E⊗e Jahn–Teller model with spin–orbit splitting: lowest level of a sector

A doublet (σz = ±1, σ₊ = σ₋† = |↑⟩⟨↓|) couples to the two circular components a and b of an untruncated vibration. In units of a's quantum,
H = a†a + b†b + 0.25σz + 0.6(aσ₊ + a†σ₋) + 0.6(b†σ₊ + bσ₋).
Enclose the lowest energy E among the states that H connects to |0,0,↓⟩ (no quanta in a, none in b).

Bounds are rounded outwards (lower ones down, upper ones up). Gaps, misses and percentage errors come from the printed numbers.

aσ₊ annihilates |0,0,↓⟩, and b†σ₊ and a†σ₋ alternately generate |0,0,↓⟩, |0,1,↑⟩, |1,1,↓⟩, |1,2,↑⟩, |2,2,↓⟩, …. In this chain d(n) = ⟨n|H|n⟩ and β(n) = ⟨n−1|H|n⟩², counting sites from 0.
|j,j,↓⟩: d(2j) = j + j − 0.25 = 2j − 0.25, β(2j) = 0.36j.
|j,j+1,↑⟩: d(2j+1) = j + (j+1) + 0.25 = 2j + 1.25, β(2j+1) = 0.36(j+1).
Thus d = −0.25, 1.25, 1.75, 3.25, 3.75, 5.25, 5.75, 7.25, … and β = 0, 0.36, 0.36, 0.72, 0.72, 1.08, 1.08, 1.44, ….

For any weight q > 0, a link can lower the energy by at most qψ(n)² + (β/q)ψ(n−1)², by a completed square. So H ≥ diag R, with R(n) = d(n) − q(n) − β(n+1)/q(n+1) and q(0) = 0. The weights q(2j) = 1.5j and q(2j+1) = 1.5(j+1) give
R(2j) = 2j − 0.25 − 1.5j − 0.24 = 0.5j − 0.49,
R(2j+1) = 2j + 1.25 − 1.5(j+1) − 0.24 = 0.5j − 0.49.
So R = −0.49, −0.49, 0.01, 0.01, 0.51, … and E ≥ R(0) = −0.49.

Now keep sites 0 to 3 exact. For the tail, q(2j) = 1.6j and q(2j+1) = 1.6(j+1) give
R(2j) = 2j − 0.25 − 1.6j − 0.225 = 0.4j − 0.475,
R(2j+1) = 2j + 1.25 − 1.6(j+1) − 0.225 = 0.4j − 0.575.
Beyond site 3, R(n) ≥ R(5) = 0.225 ≥ x = −0.4818, so there the pivots of H − x, eliminated inwards by p(n) = d(n) − x − β(n+1)/p(n+1), are at least q(n). From q(4) = 3.2, rounding down:
p(3): 3.7318 − 0.72/3.2 → 3.5068
p(2): 2.2318 − 0.72/3.5068 → 2.0264
p(1): 1.7318 − 0.36/2.0264 → 1.5541
p(0): 0.2318 − 0.36/1.5541 → 0.0001
All are positive, so E ≥ −0.4818. The state ψ = (200, −77, 23, −5) has Σψ² = 46483 and Σdψ² = −10000 + 7411.25 + 925.75 + 81.25 = −1581.75, and the links subtract 2(15400√0.36 + 1771√0.36 + 115√0.72) ≥ 20800.3, so ⟨H⟩ ≤ (−1581.75 − 20800.3)/46483 ≤ −0.4815.

The coupling lowers the level by S = d(0) − E ≈ 0.232. Each row is a separate certificate, whose pivots keep more digits than the worked ones.
last site kept | lower (pivots) | upper (chain cut there) | gap/S | time
1 | −0.488 | −0.460 | 0.12 | 4 ms
2 | −0.4819 | −0.4795 | 0.010 | 3 ms
3 | −0.48167 | −0.48152 | 6.5e-4 | 3 ms
4 | −0.4816309 | −0.4816247 | 2.7e-5 | 4 ms
5 | −0.48163006 | −0.48162983 | 9.9e-7 | 4 ms
6 | −0.4816300102 | −0.4816300037 | 2.8e-8 | 4 ms

The bound −0.49 misses by 3.6% of S, of which 71% is ⟨R⟩ − R(0) and 29% the dropped squares. Uncertified, ⟨a†a⟩ ≈ 0.0119, ⟨b†b⟩ ≈ 0.141 and ⟨σz⟩ ≈ −0.742.

Second-order perturbation theory about site 0 gives −0.25 − 0.36/1.5 ≈ −0.4900, which is too low by 3.6% of S. Fourth order adds (0.36/1.5²)(0.36/1.5 − 0.36/2) ≈ 0.0096, and the sum, −0.4804, is too high by 0.53% of S.

With the couplings scaled by λ, new round weights, and the miss and S taken from each row's upper bound:
λ | bound from the least R | E | its miss/S
0.25 | −0.2650000 | [−0.2649629, −0.2649628] | 0.25%
0.5 | −0.310000 | [−0.309422, −0.309421] | 0.97%
1.5 | −0.7900 | [−0.7534, −0.7533] | 7.3%
2 | −1.1500 | [−1.1128, −1.1127] | 4.3%
3 | −2.1700 | [−2.0729, −2.0728] | 5.3%